Bazley's matrices for the lowest S state of two particles of masses 5/4 and 1 around a charge 6

In the continuum, with a fixed nucleus, in units of 1/6 bohr and 36 hartree,
H = 0.4p₁² + p₂²/2 − 1/r₁ − 1/r₂ + 1/(6r₁₂).
Bound E, the bottom of the spectrum with L = 0 and even parity.

Final and intermediate bounds are rounded outwards (lower ones down, upper ones up), with their coefficients rounded in the safe direction. Gaps come from the printed bounds.

1. No repulsion. The lowest S levels Eₖ are −9/8 (1s1s), −3/4 (1s2s), −49/72 (1s3s), −21/32 (1s4s) and −21/32 (2s1s), with the continuum at −5/8, so E ≥ −1.125. The radial functions, before normalizing, are
1s of particle 1: e^(−5r/4); 1s of particle 2: e^(−r); 2s of particle 2: (2 − r)e^(−r/2); 3s of particle 2: (27 − 18r + 2r²)e^(−r/3).

2. The matrix B of r₁₂. With x < y the two radii, r₁₂'s Legendre series contains (x²/(3y) + y)P₀. Call the radial integrals Dₖ. For example, particle 1's 1s cloud, spherically averaged, lies at a mean distance r + 0.64/r − (0.64/r + 0.4)e^(−5r/2) from a point at radius r.
B₁₁ = D₀ ≈ 1.97846
B₁₂ = D₀ ≈ −0.478088
B₂₂ = D₀ ≈ 6.14199
B₁₃ = D₀ ≈ −0.203058
B₂₃ = D₀ ≈ −1.81467
B₃₃ = D₀ ≈ 13.5659

3. Projecting the repulsion. On any span of these states, 1/(6r₁₂) ≥ B⁻¹/6 by Cauchy–Schwarz, while states outside it keep at least the next bare level. With 1s1s alone, B₁₁ ≤ 1.9785 gives E ≥ min(−9/8 + 1/(6·1.9785), −3/4) ≥ −1.04077.
For more states, let M = 6B + diag(1/(Eₖ − e)). By Sylvester's law of inertia, the projected operator has as many levels below e as there are Eₖ < e, less the number of M's negative pivots. Each M below comes from the rounded B, and its pivots have the same signs with the exact B.
With 1s2s added, at e = −1.03929, above one bare level, M ≈ [0.20351, −2.868528; −2.868528, 40.30868] has pivots 0.20, −0.12. So E ≥ −1.03929.
With 1s3s added, at e = −1.03893, above one bare level, M ≈ [0.25231, −2.868528, −1.218348; −2.868528, 40.31299, −10.88802; −1.218348, −10.88802, 84.1858] has pivots 0.25, 7.70, −1.18. So E ≥ −1.03893.
Likewise, at e = −0.72125, above two bare levels, M ≈ [9.39398, −2.868528, −1.218348; −2.868528, 2.06933, −10.88802; −1.218348, −10.88802, 105.9688] has pivots 9.39, 1.19, −0.43, so the second S level is at least −0.72125.

4. A trial state. Couple the orbitals e^(−4r) (s) and e^(−3r) (s), which have ⟨p²⟩ = 16 and 9, and ⟨1/r⟩ = 4 and 3.
The first has the potential 1/r − (1/r + 4)e^(−8r), which over the second's radial density 108r²e^(−6r) gives F⁰ ≈ 3 − 0.551020 − 0.314869 = 2.134111.
Multiplying the exponents by t gives ⟨H⟩ ≤ 10.9t² − 6.644314t, whose minimum at t ≈ 0.3048 proves E ≤ −1.01254.

Result: −1.03893 ≤ E ≤ −1.01254. Relative to the trial energy's rise above step 1, 0.11246, the gaps are 25.1% (one state), 23.8% (two states) and 23.5% (three states). A large basis gives −1.01449 (uncertified), 0.02444 above the lower bound and 0.00195 below the upper. Removing the outer particle within this sector takes between 13.95 and 14.91 hartrees.